An image state outside a dielectric in a pressing field

The image charge is 0.5, so v = 0.125/z. In atomic units H = −½ d²/dz² + V on the continuum z > 0, with a hard wall at 0 and V = −v + 0.01z. Enclose E, the third level.

Bounds are rounded outwards (lower ones down, upper ones up), and coefficients so as to lower each tangent and raise the parabola; even an exact value may get a small safety margin. Gaps and percentages come from the printed numbers.

Since V ≥ −0.125/z, the Coulomb level with two nodes, n = 3, gives E ≥ −0.125²/(2·3²) = −1/1152. V is convex in 1/z, so it lies above its tangent at z = 9, 0.1799 − 0.9351/z. Hence E ≥ 0.1799 − 0.9351²/(2·3²) ≥ 0.1313. V is concave in z², so it lies below the parabola 0.0567 + 0.00038z² that touches at z = 14. Its frequency is ω = √0.00076, so E ≤ 0.0567 + 5.5ω ≤ 0.2084.

Some values, each from the unrounded v:
z | V | tangent | parabola
0.4 | −0.309 | −2.16 | 0.0568
1 | −0.115 | −0.755 | 0.0571
3 | −0.0117 | −0.132 | 0.0601
7 | 0.0521 | 0.0463 | 0.0753
10 | 0.0875 | 0.0864 | 0.0947
20 | 0.194 | 0.133 | 0.209
30 | 0.296 | 0.149 | 0.399
70 | 0.698 | 0.167 | 1.92

Temple's E ≥ ⟨H⟩ − variance/(ρ − ⟨H⟩) needs a floor ρ under all but three levels. The tangent at z = 12, with n = 4, gives 0.2399 − 1.566²/(2·4²) ≥ 0.1632, which is below E. Counting nodes in a staircase below V gives ρ = 0.2336.

Lehmann's and Ritz's bounds from z (1 + (α − 0.125)z)exp(−αz), with a geometric sequence of α chosen afresh in each row. The moments (uncertified) are Ritz's, and the variance is that of the mixture with the highest Temple bound. Gaps are relative to the last ⟨v⟩.
functions | first α | ratio | ⟨z⟩ | ⟨v⟩ | variance | lower | upper | gap/⟨v⟩ | seconds, given the α
3 | 0.28 | 1.2 | 15.0 | 0.0198 | 0.0018 | 0.148 | 0.201 | 3.1 | 0.02
4 | 0.3 | 1.3 | 14.4 | 0.0165 | 6.9e-4 | 0.175 | 0.193 | 1.1 | 0.02
5 | 0.4 | 1.2 | 12.7 | 0.0182 | 3.8e-4 | 0.1811 | 0.1884 | 0.43 | 0.03
7 | 0.3 | 1.2 | 13.2 | 0.0169 | 5.5e-5 | 0.18644 | 0.18720 | 0.045 | 0.04
10 | 0.2 | 1.2 | 13.0 | 0.0170 | 1.8e-5 | 0.186805 | 0.186903 | 0.0058 | 0.05
14 | 0.3 | 1.2 | 13.0 | 0.0170 | 7.4e-7 | 0.186861 | 0.186874 | 7.6e-4 | 0.07
19 | 0.2 | 1.2 | 13.0 | 0.0170 | 3.6e-8 | 0.18687174 | 0.18687248 | 4.4e-5 | 0.09

So 0.18687174 ≤ E ≤ 0.18687248. Half of the variance comes from z < 12 with three functions, and from z < 19 with 19. Relative to ⟨v⟩, the earlier lower bounds fall short of the best upper one by 1100% (Coulomb) and 327% (tangent).

Varying the pressing field:
the pressing field | tangent | parabola | lower | upper
0.0035 | 0.0623 | 0.10157 | 0.089237 | 0.089243
0.007 | 0.102 | 0.1634 | 0.145625 | 0.145633
0.01 | 0.1313 | 0.2084 | 0.186871 | 0.186873
0.014 | 0.1662 | 0.2619 | 0.236101 | 0.236113
0.028 | 0.2689 | 0.4189 | 0.380933 | 0.380958